Four strictly correlated electrons in a row of two model atoms

On a continuous line, the density ρ is a sum of normalized peaks, with weights 2 for exp(−|x|) and 2 for exp(−3|x − 5|). Pairs at distance d repel with w = exp(−d/5)/d. V is the least mean repulsion of any plan, a joint distribution of the four positions with density ρ.

Bounds on the repulsion are rounded outwards (lower ones down, upper ones up), but the terms of a sum to the nearest. Gaps come from the printed numbers.

Let N(x) be the mean number to the left of x. For falling, convex w, Seidl's plan is optimal (Colombo, De Pascale and Di Marino): draw t uniformly from (0, 1), and put the electrons where N(x) = t, t + 1, t + 2 and t + 3. It keeps the count in every interval as steady as whole numbers allow. Here the electrons' territories meet at x = 0.00, 3.75 and 5.00.

To bound its energy, cut t into K equal slices. Since w is convex, a pair's mean repulsion in a slice is at least w at its mean distance (Jensen), and at most the chord of w there, drawn across all distances that the positions' ranges allow (w at the least, if they are unbounded). For K = 5, with the chords from unrounded positions:
t | ranges of the positions | mean positions | repulsion ≥ | ≤
0 to 0.2 | −∞ to −1.61, 0.00 to 0.22, 3.75 to 4.48, 5.00 to 5.08 | −2.61, 0.11, 4.23, 5.04 | 0.213 + 0.037 + 0.028 + 0.106 + 0.076 + 1.050 ≥ 1.51 | 2.06
0.2 to 0.4 | −1.61 to −0.92, 0.22 to 0.51, 4.48 to 4.70, 5.08 to 5.17 | −1.22, 0.36, 4.60, 5.12 | 0.461 + 0.054 + 0.044 + 0.101 + 0.081 + 1.733 ≥ 2.47 | 2.73
0.4 to 0.6 | −0.92 to −0.51, 0.51 to 0.92, 4.70 to 4.83, 5.17 to 5.31 | −0.6999, 0.6999, 4.7724, 5.2369 | 0.540 + 0.061 + 0.051 + 0.109 + 0.089 + 1.962 ≥ 2.81 | 3.07
0.6 to 0.8 | −0.51 to −0.22, 0.92 to 1.61, 4.83 to 4.93, 5.31 to 5.54 | −0.36, 1.22, 4.88, 5.41 | 0.461 + 0.067 + 0.055 + 0.131 + 0.103 + 1.697 ≥ 2.51 | 2.78
0.8 to 1 | −0.22 to 0.00, 1.61 to 3.75, 4.93 to 5.00, 5.54 to ∞ | −0.11, 2.45, 4.97, 5.89 | 0.234 + 0.071 + 0.050 + 0.240 + 0.146 + 0.904 ≥ 1.64 | 2.86

Averaging over the slices, with the last upper bound standing for V in gap/V:
K | V ≥ | V ≤ | gap/V | time
1 | 2.02 | no bound | – | 0.01 s
2 | 2.03 | 5.29 | 145% | 0.01 s
5 | 2.188 | 2.700 | 23% | 0.02 s
20 | 2.241 | 2.284 | 1.9% | 0.08 s
100 | 2.2464 | 2.2496 | 0.14% | 0.4 s
500 | 2.24683 | 2.24719 | 0.016% | 2 s

The dual certificate is the Kantorovich potential u, whose slope at x is the leftward force from the other electrons when one is at x. With u(−∞) = 0, uncertified and from unrounded positions:
x | ρ | N(x) | the others | u′ | u
−4 | 0.018 | 0.018 | 0.0, 3.9, 5.0 | 0.06 | 0.16
−3 | 0.050 | 0.050 | 0.1, 4.1, 5.0 | 0.11 | 0.24
−2 | 0.14 | 0.135 | 0.1, 4.4, 5.1 | 0.23 | 0.41
−1 | 0.37 | 0.368 | 0.5, 4.7, 5.2 | 0.49 | 0.76
1 | 0.37 | 1.632 | −0.5, 4.9, 5.3 | −0.36 | 0.88
2 | 0.14 | 1.865 | −0.1, 5.0, 5.7 | −0.04 | 0.69
3 | 0.057 | 1.953 | 0.0, 5.0, 6.0 | 0.24 | 0.78
4 | 0.17 | 2.031 | −3.5, 0.0, 5.0 | 0.90 | 1.27
5 | 3.0 | 2.993 | 0.0, 3.7, 6.7 | −0.26 | 3.88
6 | 0.15 | 3.948 | −0.1, 2.9, 5.0 | −1.06 | 1.12

Moving the peaks, with their shapes fixed (K = 200):
centres | V ≥ | V ≤
0, 2.5 | 3.2465 | 3.2478
0, 3.75 | 2.5565 | 2.5579
0, 7.5 | 2.0118 | 2.0129
0, 10 | 1.9347 | 1.9360